Bounds from concavity in the extended Hubbard model of poly(2,5-cyclopentadienonylene sulfide)

An infinite chain of C5H2OS units is modelled by one π orbital on each of the sites A, B, C, D, E (carbon); F (carbonyl oxygen); G (sulfur). Each cell's bonds, with the far end's cell offset in brackets, are of five types:
  α: A–B, C–D, with t = 2.6
  β: E–F, with t = 2.6
  γ: A–E, D–E, with t = 2.2
  δ: B–C, with t = 2.2
  ζ: D–G, G–A(1), with t = 1.7
Coordination numbers are 3 for A, D and E, 2 for B, C and G, and 1 for F.

  H = Σ_bonds [−t T_ij + V q_i q_j] + Σ_sites [(U/2) q_i² + ε q_i],

with T_ij = Σ_σ (c†_iσ c_jσ + h.c.) and q_i = n_i − Z_i. Here V = 4 and U = 10; ε = 0, Z = 1 on A, B, C, D and E; ε = −2.4, Z = 1 on F; ε = 0, Z = 2 on G. Energies are in eV. There are n = 8/7 electrons per site, or 8 per cell, and e is the ground-state energy per site. What do energy bounds at other values of V prove about w = ⟨∂H/∂V⟩ per site, in any ground state at V = 4?

Bounds on e and w are rounded outwards (lower ones down, upper ones up). Gaps come from the printed numbers.

Here w = (2/7)⟨q_i q_j on α bonds⟩ + (1/7)⟨q_i q_j on β bonds⟩ + (2/7)⟨q_i q_j on γ bonds⟩ + (1/7)⟨q_i q_j on δ bonds⟩ + (2/7)⟨q_i q_j on ζ bonds⟩, averaged over equivalent terms. The ground state at V = 4 is a trial state at any other V, so e(V) ≤ e(4) + (V − 4)w. A lower bound at a larger V therefore limits w from below, and one at a smaller V from above.

Lower bounds come from Anderson's argument. In a symmetry-averaged state equivalent terms have equal means, so one cell of H − μ Σ q_i has the same mean as any cluster operator h with the same total coefficient for each type of term. That mean is at least the lowest level of h over all particle numbers, or the sum of these if several clusters share h. The equivalent sites are A ~ D and B ~ C. The coefficients are optimized on the sites A0 B0 E0 F0 (I) and B0 C0 D0 G0 (II), and then on G0 A1 B1 C1 D1 E1 F1 G1, in 5 s a point. Sites are named by position, so B1 is site B of cell 1. Upper bounds are from matrix-product states of bond dimension up to 56. The gap between the two is given relative to the energy that the upper bound gains over uncorrelated sites, filled at random so as to minimize just the on-site terms. These have energy 0.

At V = 4, with sites numbered from 1 as listed, the coefficients on four sites, at μ = 0.77, round to
  h on I = −2.19 T_12 − 2.6 T_34 − 4.4 T_13 + 6.26 q_1² + 1.58 q_2² + 5 q_3² + 5 q_4² + 3.35 q_1 q_2 + 4 q_3 q_4 + 8 q_1 q_3 − 3.17 q_4 − 2.07 q_1 − 1.72 q_2 − 0.77 q_3.
  h on II = −3.01 T_23 − 2.2 T_12 − 3.4 T_34 + 3.74 q_3² + 1.4 q_1² + 7.02 q_2² + 5 q_4² + 4.65 q_2 q_3 + 4 q_1 q_2 + 8 q_3 q_4 + 0.53 q_3 + 0.31 q_1 − 0.13 q_2 − 0.77 q_4.
With 0, 1, 2, … electrons the lowest levels are about 40.92, 17.29, 2.10, −6.37, −9.593, −9.595, −7.17, 4.79, 25.46 on I; 57.64, 30.01, 9.73, −1.84, −6.959, −6.957, −4.51, 4.35, 21.52 on II. The proved minima give e ≥ [−9.5954 − 6.9592]/7 ≥ −2.365.

At V = 8, the coefficients on four sites, at μ = 1.91, round to
  h on I = −2.49 T_12 − 2.6 T_34 − 4.4 T_13 + 3.73 q_1² + 0.73 q_2² + 5 q_3² + 5 q_4² + 4.32 q_1 q_2 + 8 q_3 q_4 + 16 q_1 q_3 − 4.31 q_4 − 1.73 q_1 − 2.86 q_2 − 1.91 q_3.
  h on II = −2.71 T_23 − 2.2 T_12 − 3.4 T_34 + 6.27 q_3² + 4.39 q_1² + 4.88 q_2² + 5 q_4² + 11.68 q_2 q_3 + 8 q_1 q_2 + 16 q_3 q_4 − 2.09 q_3 + 2.44 q_1 − 3.4 q_2 − 1.91 q_4.
The levels are about 53.59, 19.78, −2.82, −12.41, −18.750, −18.756, −16.63, 1.97, 31.97 on I; 94.09, 41.18, 0.93, −9.74, −12.819, −12.813, −4.64, 9.24, 32.17 on II. The proved minima give e ≥ [−18.7565 − 12.8188]/7 ≥ −4.511.

The table's other lower bounds, including all those on 8 sites, come from separate certificates that are not shown. Unless stated otherwise, what follows uses the better lower bound in each row.
V | lower bound, 4 sites | lower bound, 8 sites | upper bound | gap
0 | −1.634 | −1.280 | – | –
1 | −1.765 | −1.365 | – | –
2 | −1.922 | −1.464 | −1.443 | 1.5%
3 | −2.115 | −1.581 | – | –
4 | −2.365 | −1.726 | −1.694 | 1.9%
6 | −3.179 | −2.400 | – | –
8 | −4.511 | −3.801 | −3.767 | 0.90%
12 | −7.976 | −7.652 | – | –
16 | −12.156 | −11.979 | – | –

The chords from V = 4 are:
  to 0: w ≤ (−1.694 + 1.280)/4 ≤ −0.103
  to 1: w ≤ (−1.694 + 1.365)/3 ≤ −0.109
  to 2: w ≤ (−1.694 + 1.464)/2 ≤ −0.115
  to 3: w ≤ (−1.694 + 1.581) ≤ −0.113
  to 6: w ≥ (−2.400 + 1.694)/2 ≥ −0.353
  to 8: w ≥ (−3.801 + 1.694)/4 ≥ −0.527
  to 12: w ≥ (−7.652 + 1.694)/8 ≥ −0.745
  to 16: w ≥ (−11.979 + 1.694)/12 ≥ −0.858
So −0.353 ≤ w ≤ −0.115, from V = 6 and 2. The trial state has −0.156 (uncertified). With four sites the range is −0.705 to −0.015. The short chord to 3 is not the best, and over so small a step the gap 0.032 amounts to 0.032 in w.

At V = 2 the best chords go to 3 and 0: w ≥ (−1.581 + 1.443) ≥ −0.138 and w ≤ (−1.443 + 1.280)/2 ≤ −0.081, against −0.104 in the trial state.
At V = 8 the best chords go to 12 and 6: w ≥ (−7.652 + 3.767)/4 ≥ −0.972 and w ≤ (−3.767 + 2.400)/2 ≤ −0.683, against −0.777 in the trial state.
Thus w falls by at least 0.545 from V = 2 to 8. Concavity also fills in the table: e(5) is at least the average of −1.726 and −2.400, so at least −2.063, and at most −1.694 + 1 × (−0.115) ≤ −1.809 eV.